Stark shift of 2-acetylthiophene at 10 kV/cm

Treat 2-acetylthiophene (SMILES CC(=O)c1cccs1), with the dihedral S–C–C–O near 0°, as a rigid rotor with principal axes a, b and c, ignoring nuclear spin and any torsion or inversion (whose tunnelling can average away a component of a real dipole). Its calculated dipole (B3LYP/def2-SVPD) is 1.91 D along the a axis and 3.27 D along the b axis. With no angular momentum about the field, a state is a function of the field's direction n = (x, y, z) in the frame (a, b, c). In GHz, with its rounded rotational constants, a coupling of 0.5034 per D·kV/cm and L = −i n×∇ on the unit sphere,

H = 3.56 L_x² + 1.4 L_y² + 1.01 L_z² − 9.6x − 16.5y.

Bound its lowest eigenvalue E, and how well 10 kV/cm orients the dipole. All claims are about this model, not about experiment.

Bounds, including derived ones and any figure marked "at least", are rounded outwards (lower ones down, upper ones up), and the field term's minimum is rounded down. Gaps and percentages come from the printed bounds.

The field term alone gives E ≥ −19.0896. To use the kinetic energy, take Barta's bound E ≥ min Hψ/ψ with ψ = exp(k·n). The linear part of this local energy is (2.41k_x − 9.6)x + (4.57k_y − 16.5)y, when k_z = 0, and the rest is −3.56(n×k)_x² − 1.4(n×k)_y² − 1.01(n×k)_z². Cancelling the linear part, with k ≈ (3.98, 3.61, 0), proves E ≥ −68.7, worse than before. The better choice k = (1, 1.3, 0) has

Hψ/ψ ≈ −7.19x − 10.559y − 1.707x² + 2.626xy − 1.01y² − 7.416z².

Add 7.42(x² + y² + z² − 1), which is zero, and complete the squares:

5.713(x + 0.2298y − 0.6293)² + 6.108(y − 0.7291)² + 0.0036z² − 12.929.

Done in exact fractions, this gives E ≥ −12.93.

From above, k = (1.3, 1.8, 0) has |⟨n⟩| = coth 2|k| − 1/(2|k|) = 0.775089, with |k| = 2.22036, and energy (0.775089/2.22036)(1.205·1.3² + 2.285·1.8² − 9.6·1.3 − 16.5·1.8). Hence E ≤ −11.42.

For a convergent ladder, keep the spherical harmonics up to J, and within the rest replace the field term by its minimum, about −19.0896. That lowers H and leaves only shell J + 1 coupled; higher shells lie above 1.01(J + 2)(J + 3) − 19.0896. At J = 0 the coupled levels solve E = −9.6²/[3(−16.68 − E)] − 16.5²/[3(−14.52 − E)], the rest of shell 1 lies at −14.13, and the bound is the least of all these.

J | lower | Ritz (upper) | gap/|E| | time
0 | −22 | 0 | 190% | 7 ms
1 | −16.4 | −9.2 | 62% | 5 ms
2 | −12.4 | −11.2 | 10% | 6 ms
3 | −11.580 | −11.520 | 0.52% | 6 ms
4 | −11.5496 | −11.5472 | 0.021% | 7 ms
5 | −11.548657 | −11.548599 | 0.00050% | 10 ms
6 | −11.548640 | −11.548638 | 1.7×10⁻⁵% | 10 ms

So the exponentials miss E by 12% from below and 1.1% from above, and the ladder passes them at J = 2 and J = 3. Second-order perturbation theory, −(9.6²/2.41 + 16.5²/4.57)/3 = −32.6, is too low by at least 21. Harmonic libration about the field, with quanta 6.210 and 10.73, gives half their sum less 19.0896, or −10.62, too high by at least 0.92. Taken alone, the dipole along a gives [−5.4192, −5.4191] and the dipole along b gives [−9.1332, −9.1331]; their sum is too low by at least 3.0.

E is concave in the field, and its slope against the relative field is −√(9.6² + 16.5²)⟨cos⟩, for the angle between dipole and field. At 9.9 and 10.1 kV/cm it is at least −11.40066 and −11.69685, against at most −11.54863 midway. So (−11.40066 + 11.54863)/0.01 ≤ √(9.6² + 16.5²)⟨cos⟩ ≤ (−11.54863 + 11.69685)/0.01, and for 2-acetylthiophene ⟨cos⟩ lies in [0.7751, 0.7765]. The last Ritz state has ⟨n⟩ = (0.463, 0.628, 0), uncertified, for a dipole along (0.503, 0.864, 0). The next eigenvalue of this H, 2.41 above E without a field, lies in [−5.087639, −5.087614] by the last row's matrices, which is 6.46099 to 6.46103 above it.

Gaps and ratios use the printed bounds unless stated. Intermediate decimals and uncertified values are each rounded from full precision. The comparisons with E use the table's best bounds, which are tighter than the worked exponentials'.